100 bosons on Haldane's sphere at 2l = 18 with Coulomb repulsion

N = 100 bosons share the 19 orbitals of one Landau level on a sphere, a finite shell with l = 9. That is the value 2l = (1/5) N − 2 of the Read–Rezayi ν = 5 state. With n_m the number of pairs of angular momentum 2l − m (m even), and Haldane's pseudopotentials V_m as coefficients,
H = 0.9318 n₀ + 0.3592 n₂ + 0.2697 n₄ + 0.2295 n₆ + 0.2065 n₈ + 0.192 n₁₀ + 0.1824 n₁₂ + 0.1763 n₁₄ + 0.1727 n₁₆ + 0.1712 n₁₈.
These are the rounded values for 1/r (in units of e²/εℓ) in the n = 0 Landau level, with r the chord in magnetic lengths ℓ and radius √9. There is no neutralizing background. Bound the ground-state energy E.

Bounds are rounded outwards (lower ones down, upper ones up), and the certificate's constant down. Gaps come from the printed numbers.

The 10 numbers n_m ≥ 0 sum to 4950. Spread evenly over the pair states they give 1888.35, the mean energy of all 7.8×10²⁰ states. The occupations 9 0 0 0 32 0 0 0 0 0 0 38 0 0 0 0 0 21 0 of the L_z orbitals give E ≤ 1660.93. An unrestricted condensate (0.2 s) gives E ≤ 1669.29. Gaps to the best upper bound are given as shares of the 227.42 gained below that mean.

Minimizing ⟨H⟩ over mean n_m, under conditions that every state obeys, bounds E from below. The rank-k density multipole has the square G_k = 100 + 2 Σ R_k(m) n_m ≥ 0, where the 6j symbol in R_k(m) = 19(−1)^m{9 9 18−m; 9 9 k} makes it a polynomial in x = (18 − m)(19 − m)/180 − 1: R₁ = x, R₂ = (180 x² + x − 60)/119.
With G₁ alone, the minimum 1217.76 has n₄ = 6100/3 and n₆ = 8750/3, where R₁ ≈ 0.167, −0.133 and G₁ = 0. Dually, with rounded multipliers, every V_m ≥ 0.2473 + 0.1340 R₁, and Σ R_k n_m ≥ −50, so E ≥ 4950·0.2473 − 50·0.1340 ≥ 1217.43.
With G₁ and G₂ alone, the minimum 1348.26 has n₂ ≈ 1442.01, n₄ ≈ 2332.26 and n₁₈ ≈ 1175.74, where R₂ ≈ −0.105, −0.461, 1.000 and G₁ = G₂ = 0. Dually, again with rounded multipliers, every V_m ≥ 0.2749 + 0.1805 R₁ + 0.0767 R₂, so E ≥ 4950·0.2749 − 50·0.2572 ≥ 1347.89.
With G₁, …, G₃ alone, the minimum 1483.25 has n₀ ≈ 184.00, n₂ ≈ 2367.05, n₈ ≈ 66.08 and n₁₀ ≈ 2332.88, where R₃ ≈ 0.530, −0.440, 0.440, 0.371 and G₁ = G₂ = G₃ = 0.
With G₁, …, G₄ alone, the minimum 1595.23 has n₀ ≈ 445.84, n₂ ≈ 1715.95, n₆ ≈ 213.50, n₈ ≈ 2086.19 and n₁₈ ≈ 488.53, where R₄ ≈ 0.346, −0.357, 0.332, −0.072, 1.000 and G₁ = G₂ = G₃ = G₄ = 0.
Each row gives the bound, and the multipole that its minimum violates most, both from unrounded n_m.
conditions | E ≥ | gap | worst multipole | time
G_k, k ≤ 1 | 1217.76 | 195% | G₂ = −4565 | <1 ms
G_k, k ≤ 2 | 1348.26 | 137% | G₃ = −4717 | <1 ms
G_k, k ≤ 3 | 1483.25 | 78% | G₄ = −3388 | <1 ms
G_k, k ≤ 4 | 1595.23 | 29% | G₅ = −2196 | 1 ms
G_k, k ≤ 5 | 1622.91 | 17% | G₆ = −195 | 2 ms
G_k, k ≤ 6 | 1623.54 | 16% | G₉ = −577 | 2 ms
G_k, k ≤ 8 | 1623.54 | 16% | G₉ = −577 | 2 ms
G_k, k ≤ 10 | 1623.67 | 16% | G₁₁ = −15 | 2 ms
G_k, k ≤ 12 | 1623.68 | 16% | all ≥ 0 | 3 ms
Onsager's choice, subtracting the potential's own multipole expansion, gives 1601.78 (gap 26%).

A rounded certificate for the full linear program subtracts
0.1541 G₁ + 0.1243 G₂ + 0.0866 G₃ + 0.05 G₄ + 0.0219 G₅ + 0.0058 G₆ + 0.001 G₉ + 0.0009 G₁₀ + 0.0003 G₁₁
from H, leaving the constant −44.490000 and pair energies ≥ 0.336903. So E ≥ 4950·0.336903 − 44.490000 ≥ 1623.17. The best trial state's excess of 37.76 over that sits, by unrounded values, in G₁ (27%), G₂ (26%), G₃ (20%), G₄ (13%), G₅ (7%) and G₆ (3%), with the other 4% in smaller terms. The unrounded certificate, which isn't printed, proves the stronger 1623.68.

In all, 1623.68 ≤ E ≤ 1660.93, with the lower bound from the unrounded certificate.

The mean n_m at each optimum, and the structure factor from all the unrounded n_m (uncertified):
m | x | spread evenly | linear program | best trial
0 | 0.90 | 963.95 | 519.75 | 587.74
2 | 0.51 | 859.74 | 1436.13 | 1287.75
4 | 0.17 | 755.53 | 7.95 | 319.00
6 | −0.13 | 651.32 | 1506.01 | 1000.33
8 | −0.39 | 547.11 | 248.26 | 711.93
10 | −0.60 | 442.89 | 242.34 | 105.64
12 | −0.77 | 338.68 | 637.89 | 424.29
14 | −0.89 | 234.47 | 270.76 | 489.16
16 | −0.97 | 130.26 | 7.70 | 24.16
18 | −1.00 | 26.05 | 73.21 | 0
G_k/100 for k = 1, …, 12, linear program: 0, 0, 0, 0, 0, 0, 18.88, 19.95, 0, 0, 0, 9.74.
Best trial: 0.66, 0.79, 0.86, 0.98, 1.19, 1.95, 19.07, 7.83, 5.50, 5.18, 1.72, 5.55.

Adding ⟨H⟩ ≤ 1660.93 and extremizing each quantity proves that every ground state has 519.75 ≤ ⟨n₀⟩ ≤ 624.42, 805.02 ≤ ⟨n₂⟩ ≤ 1491.30, ⟨G₇⟩ ≤ 2367.56 and G₁ ≤ 241.3. As L(L + 1) = 90 G₁, its angular momentum is L ≤ 146, out of a possible 900.